Contact forces on a line: energy bounds for AAAABBB with masses 1 : 2

Particles on a continuous line, at zero total momentum, have H = Σpᵢ²/2mᵢ − Σgᵢⱼ δ(xᵢ − xⱼ), with ħ = 1, masses m_A = 1 and m_B = 2, and couplings g_AA = 3, g_AB = 4 and g_BB = 0. Like particles are bosons. Bound the bottom E of the spectrum of AAAABBB, and test its stability.

Bounds given as decimals are rounded outwards (lower ones down, upper ones up), and decimal values of ε down. Percentages come from the printed numbers.

Pairs. If the kinetic energy is shared out as Σaᵢⱼpᵢⱼ², with pᵢⱼ conjugate to xᵢ − xⱼ, each attractive pair contributes at least −g²/4a. With μ the reduced mass, the naive a = 1/(12μ) drops the pairs' overall motion, and Hall and Post's a = (mᵢ + mⱼ)/(2μΣm) does not. Their optimized version also mixes spectators' momenta into each pᵢⱼ (particles are numbered alphabetically). Percentages are gaps to the best upper bound, relative to its size.
The attractive pairs AA and AB get a = (1/6, 1/8) and E ≥ 6 × (−27/2) + 12 × (−32) = −465 (158%), or a = (1/5, 9/40) and E ≥ 6 × (−45/4) + 12 × (−160/9) = −1685/6 (56%). With p₁₂ = (p₁ − p₂)/2 and p₁₅ = (p₁ − p₅)/2 − (3/38)(p₂ + p₃ + p₄) − (1/38)(p₆ + p₇), the shares can be a = (0.22068, 0.27777), rounded down, and E ≥ −234.0 (30%).

Orderings. Cut space into the orderings of the particles, and split each contact's g into shares y and y′ for the two orderings that meet there. In one ordering, give the particles numbers u that step up by y from left to right. Completing the squares |∂ᵢΨ + 2mᵢuᵢΨ|², with Σmu shifted to 0, absorbs those shares and leaves the energy ε = −2[Σmu² − (Σmu)²/Σm], so E ≥ min ε. One choice is y = g/2. Another is Barta's, 2mᵢuᵢ = −∂ᵢ ln ψ for ψ = exp(−Σκᵢⱼ|xᵢ − xⱼ|) with κ = μg, and then ε is ψ's local energy. Mirror images are counted together.
Here κ = 3/2 (AA), 8/3 (AB) and 0 (BB).
ordering | ε for y = g/2 | 2mu from ψ | its ε
AAAABBB | −546/5 | −25/2, −19/2, −13/2, −7/2, 32/3, 32/3, 32/3 | −1415/6
AAABABB | −829/4 | −25/2, −19/2, −13/2, 16/3, 11/6, 32/3, 32/3 | −3781/18
AAABBAB | −3089/20 | −25/2, −19/2, −13/2, 16/3, 16/3, 43/6, 32/3 | −3829/18
AAABBBA | −1521/20 | −25/2, −19/2, −13/2, 16/3, 16/3, 16/3, 25/2 | −1463/6
AABAABB | −1051/5 | −25/2, −19/2, 0, −7/6, 11/6, 32/3, 32/3 | −365/2
AABABAB | −5841/20 | −25/2, −19/2, 0, −7/6, 16/3, 43/6, 32/3 | −1111/6
AABABBA | −3441/20 | −25/2, −19/2, 0, −7/6, 16/3, 16/3, 25/2 | −3893/18
AABBAAB | −809/5 | −25/2, −19/2, 0, 0, 25/6, 43/6, 32/3 | −3349/18
AABBABA | −3089/20 | −25/2, −19/2, 0, 0, 25/6, 16/3, 25/2 | −1303/6
AABBBAA | −65 | −25/2, −19/2, 0, 0, 0, 19/2, 25/2 | −493/2
ABAAABB | −4321/20 | −25/2, −16/3, −25/6, −7/6, 11/6, 32/3, 32/3 | −919/6
ABAABAB | −1494/5 | −25/2, −16/3, −25/6, −7/6, 16/3, 43/6, 32/3 | −935/6
ABAABBA | −886/5 | −25/2, −16/3, −25/6, −7/6, 16/3, 16/3, 25/2 | −3365/18
ABABAAB | −5949/20 | −25/2, −16/3, −25/6, 0, 25/6, 43/6, 32/3 | −2821/18
ABABABA | −288 | −25/2, −16/3, −25/6, 0, 25/6, 16/3, 25/2 | −1127/6
ABBAAAB | −741/4 | −25/2, −16/3, −16/3, 7/6, 25/6, 43/6, 32/3 | −935/6
BAAAABB | −1124/5 | −32/3, −43/6, −25/6, −7/6, 11/6, 32/3, 32/3 | −2197/18
BAAABAB | −6169/20 | −32/3, −43/6, −25/6, −7/6, 16/3, 43/6, 32/3 | −2245/18
BAABAAB | −307 | −32/3, −43/6, −25/6, 0, 25/6, 43/6, 32/3 | −2261/18
Halving is limited by BAAABAB, where u = (0, 2, 7/2, 5, 7, 9, 11) and E ≥ −2[1849/4 − (111/2)²/10] = −6169/20 (71%). Barta's choice is limited by AABBBAA, and gives E ≥ −493/2 (37%).

Best shares. Maximizing min ε, with y + y′ ≥ g at each contact, is a convex problem, whose solution is rounded here. The last column compares its multipliers with the orderings' probabilities in the best one-term trial state, each rounded so that they add up to 1.
ordering | y | ε | probability
AAAABBB | 1.5, 1.5, 1.5, 3.52, 0, 0 | −182.4 | 0.042 / 0.036
AAABABB | 1.5, 1.5, 3.39, 0.48, 1.63, 0 | −182.0 | 0.049 / 0.043
AAABBAB | 1.5, 1.5, 3.59, 0, 2.37, −0.09 | −182.6 | 0.056 / 0.050
AAABBBA | 1.5, 1.5, 3.78, 0, 0, 4.09 | −182.2 | 0.067 / 0.054
AABAABB | 1.5, 3.36, 0.61, 1.5, 1.83, 0 | −182.7 | 0.052 / 0.051
AABABAB | 1.5, 3.5, 0.41, 1.62, 2.17, 0.01 | −182.8 | 0.060 / 0.058
AABABBA | 1.5, 3.64, 0.22, 1.89, 0, 3.99 | −182.4 | 0.073 / 0.063
AABBAAB | 1.5, 3.68, 0, 2.38, 1.5, 0.19 | −182.4 | 0.061 / 0.063
AABBABA | 1.5, 3.83, 0, 2.11, 0.04, 3.81 | −182.6 | 0.076 / 0.069
AABBBAA | 1.5, 3.96, 0, 0, 3.96, 1.5 | −182.0 | 0.038 / 0.033
ABAAABB | 3.38, 0.64, 1.5, 1.5, 1.99, 0 | −182.3 | 0.048 / 0.053
ABAABAB | 3.48, 0.5, 1.5, 1.84, 2.01, 0.11 | −182.5 | 0.057 / 0.061
ABAABBA | 3.59, 0.36, 1.5, 2.11, 0, 3.89 | −182.6 | 0.071 / 0.066
ABABAAB | 3.6, 0.32, 1.69, 2.16, 1.5, 0.28 | −182.0 | 0.059 / 0.067
ABABABA | 3.72, 0.17, 1.89, 1.89, 0.17, 3.72 | −181.9 | 0.038 / 0.036
ABBAAAB | 3.77, 0, 2.31, 1.5, 1.5, 0.41 | −182.5 | 0.054 / 0.061
BAAAABB | 0.62, 1.5, 1.5, 1.5, 2.15, 0 | −182.2 | 0.035 / 0.049
BAAABAB | 0.52, 1.5, 1.5, 2.04, 1.85, 0.23 | −182.6 | 0.042 / 0.056
BAABAAB | 0.4, 1.5, 1.96, 1.96, 1.5, 0.4 | −182.5 | 0.022 / 0.031
So E ≥ −182.8, and with six decimals in y, E ≥ −182.4 (1.1%, 0.1 s).

Upper bounds. The state exp(−Σ c × gap between neighbours) is continuous if each rate c depends only on the two groups that the gap separates, and an ordering then has weight Π1/c, as does its mirror image.
Barta's ψ has c = 25/2 (A|AAABBB), 32/3 (B|AAAABB), 22 (AA|AABBB), 107/6 (AB|AAABB), 64/3 (BB|AAAAB), 57/2 (AAA|ABBB), 22 (AAB|AABB), 139/6 (ABB|AAAB) and 32 (BBB|AAAA), and the weighted mean of its ε gives E ≤ −175.2. Rates (12, 13, 21, 20, 23, 27, 23, 25, 30) give −179.2, and a sum of six such terms gives −180.4 (9.4 s).

Result. The same method bounds the fragments, whose energies are the break-up thresholds. For the whole cluster, −182.4 ≤ E ≤ −180.4. The thresholds obey E(AAAABB) ≥ −121.4, E(AAABBB) ≥ −109.8, E(AAABB) + E(AB) ≥ −76.3 and E(AAAAB) + E(BB) ≥ −67.3, and the rest are no lower than the last, so AAAABBB is stable by at least 59.